Delsarte–Yudin bounds for 36 axes on ℝP² with the logarithmic repulsion −ln r

N = 36 undirected axes in ℝ³ act as classical particles. Two at an angle θ have the distance r = sin θ. The energy E sums −ln r over all 630 pairs, and E₀ is its minimum.

Bounds are rounded outwards (lower ones down, upper ones up). Gaps come from the printed bounds, and shares of the gap are rounded so that they add up.

With t = cos²θ, a pair has f(t) = −½ ln(1 − t). The zonal polynomials of ℝP² are P₁ = (3t − 1)/2, P₂ = (35t² − 30t + 3)/8, P₃ = (231t³ − 315t² + 105t − 5)/16, P₄ = (6435t⁴ − 12012t³ + 6930t² − 1260t + 35)/128, P₅ = (46189t⁵ − 109395t⁴ + 90090t³ − 30030t² + 3465t − 63)/256, P₆ = (676039t⁶ − 1939938t⁵ + 2078505t⁴ − 1021020t³ + 225225t² − 18018t + 231)/1024, … By the addition theorem, each structure factor S_k = 1 + (1/18) Σ_pairs P_k(t) is a sum of squares. For h = Σ c_k P_k,
E = 648 c₀ − 18 h(1) + Σ_pairs (f − h) + 18 Σ_(k≥1) c_k S_k,
so E₀ ≥ 648 c₀ − 18 h(1) if h ≤ f and c₁, c₂, … ≥ 0.

Where should h touch f? The uniform moments are ⟨t^j⟩ = 1/3, 1/5, 1/7, 1/9, 1/11, 1/13, 1/15, … If S₁ to S_m vanished, a particle's 35 partners would have Σ t^j = 36⟨t^j⟩ − 1 = 11, 31/5, 29/7, 3, 25/11, 23/13, 7/5, … up to j = m. Rule m, the Gauss or Radau quadrature for these sums, puts w partners at each root t of a polynomial. As f's derivatives are nonnegative, its Hermite interpolant there is an h ≤ f. Each has c_k ≥ 0, and proves E₀ ≥ 18 Σ w f. The last column is the rule's own 1 + Σ w P_(m+1)(t), which no real configuration can make negative. All entries are calculated from the unrounded t and w.
m | polynomial | t (w) | f(t) | lower bound | S_(m+1)
1 | 35t − 11 | 11/35 (35) | 0.1886 | 118.8 | −12
2 | t(55t − 31) | 0 (15.48), 0.564 (19.52) | 0, 0.4146 | 145.6 | −9.4
3 | 175t² − 140t + 13 | 0.107 (22.62), 0.693 (12.38) | 0.05671, 0.5901 | 154.55 | −7.4
4 | t(273t² − 280t + 55) | 0 (9.77), 0.265 (16.52), 0.761 (8.71) | 0, 0.1538, 0.7153 | 157.86 | −5.5
5 | 1617t³ − 1995t² + 595t − 25 | 0.050 (15.81), 0.388 (12.41), 0.796 (6.78) | 0.02569, 0.2454, 0.7943 | 159.057 | −3.3
6 | t(715t³ − 1001t² + 385t − 35) | 0 (6.69), 0.132 (12.47), 0.459 (9.88), 0.810 (5.96) | 0, 0.07070, 0.3068, 0.8292 | 159.373 | 0
The rule for m = 7 is the same. Rule 6 has S₈ = 8.6, S₉ = −2.5, S₁₀ = −0.025, S₁₁ = 0.41, S₁₂ = 0.65.

For an explicit h of degree 5, round the nodes to 0.05, 0.05, 0.4, 0.4, 0.8, 0.8 (doubled where h is tangent). Calculated unrounded and shown to 6 decimals, f's divided differences are
order 0: 0.025647, 0.025647, 0.255413, 0.255413, 0.804719, 0.804719
order 1: 0.526316, 0.656475, 0.833333, 1.373265, 2.5
order 2: 0.371883, 0.50531, 1.34983, 2.816837
order 3: 0.381221, 1.126026, 3.667516
order 4: 0.993074, 3.388653
order 5: 3.194106
h = 0.025647 + 0.526316(t − 0.05) + 0.371883(t − 0.05)² + 0.381221(t − 0.05)²(t − 0.4) + 0.993074(t − 0.05)²(t − 0.4)² + 3.194106(t − 0.05)²(t − 0.4)²(t − 0.8)
= −0.000746 + 0.534727t − 0.255058t² + 2.561782t³ − 4.436907t⁴ + 3.194106t⁵
= 0.289838 + 0.754764 P₁ + 0.323015 P₂ + 0.150364 P₃ + 0.062221 P₄ + 0.017703 P₅.
Here f − h = (t − 0.05)²(t − 0.4)²(t − 0.8)² f⁽⁶⁾(ξ)/720 ≥ 0, h(1) = 1.597905 and E₀ ≥ 159.05.

Rule 6 violates S₉ ≥ 0. Linear programs go further, with h ≤ f proved in interval arithmetic.
degree | k > 6 held at S_k ≈ 0 | nearest shells t (w) with w ≥ 0.01, uncertified | lower bound | next S_k ≤ −0.002 (k ≤ 22) | seconds
9 | 9 | 0.147 (11.45), 0.465 (9.6), 0.81 (5.91) | 159.385 | S₁₀ = −2.6 | 0.04
10 | 9, 10 | 0.216 (5.7), 0.476 (8.9), 0.811 (5.84) | 159.400 | S₁₁ = −2.3 | 0.05
11 | 9, 10, 11 | 0.334 (4.01), 0.497 (7.2), 0.812 (5.76) | 159.412 | S₁₂ = −1.5 | 0.05
12 | 9, 10, 11, 12 | 0.394 (5.37), 0.52 (5.07), 0.813 (5.71) | 159.418 | S₁₅ = −0.87 | 0.05
22 | 9, 10, 11, 12, 15, 18, 19, 20 | 0.399 (5.48), 0.522 (4.87), 0.813 (5.71) | 159.418 | – | 0.08

The best of 1000 numerical descents has, numerically, the point group C2h, 20 kinds of site and the Delaunay coordinations 5 (×7), 6 (×28), 7 (×1), with t from 1×10⁻⁶ to 0.853. Its verified energy gives 159.418 ≤ E₀ ≤ 159.520. Random positions average 193.32, so the correlation energy (the amount that the upper bound saves) is 33.80. Relative to the correlation energy, the gap is 120% at degree 1, 41% at 2, 15% at 3, 4.9% at 4, 1.4% at 5, 0.43% at 6, 0.40% at 9, 0.36% at 10, 0.32% at 11, 0.30% at 12 and 0.30% at 22.

Of the remaining gap of 0.102, Σ (f − h) supplies 50.5% (all shares are uncertified, and from unrounded values). Here the trial's pairs are assigned to the relaxed optimum's nearest shell in t:
r | partners, relaxed | partners, trial | share of gap
0.432 | 5.71 | 5.83 | 47.3%
0.691 | 4.87 | 4.39 | 3.0%
0.775 | 5.48 | 5.67 | 0.2%
0.897 | 0.81 | 2.67 | under 0.1%
0.922 | 7.98 | 5.56 | under 0.1%
0.969 | 4.13 | 4.33 | under 0.1%
0.992 | 1.29 | 2.28 | under 0.1%
1.000 | 4.74 | 4.28 | under 0.1%
The S_k supply 49.5%, with 14.9% from those that the next table leaves out. Forbidding P_k at degree 22 adds the last column to the relative gap. A 0 means zero within the solvers' tolerance.
k | c_k | relaxed S_k | trial S_k | share of gap | loss
1 | 0.763 | 0 | 2.3×10⁻⁵ | 0.3% | 407%
2 | 0.334 | 0 | 0.00014 | 0.8% | 101%
4 | 0.0740 | 0 | 0.0077 | 10.2% | 11%
5 | 0.0277 | 0 | 0.0092 | 4.6% | 3.7%
6 | 0.00659 | 0 | 0.064 | 7.6% | 0.96%
7 | 0 | 1.0 | 1.6 | 0% | 0
8 | 0 | 5.7 | 4.3 | 0% | 0
9 | 0.00129 | 0 | 0.48 | 11.1% | 0.067%

No slack term can exceed the gap, so a ground state has every r ≥ 0.24 (by interval bounds on the last f − h; the trial's least is 0.383) and S₁ ≤ 0.102/(18c₁) ≤ 0.0075.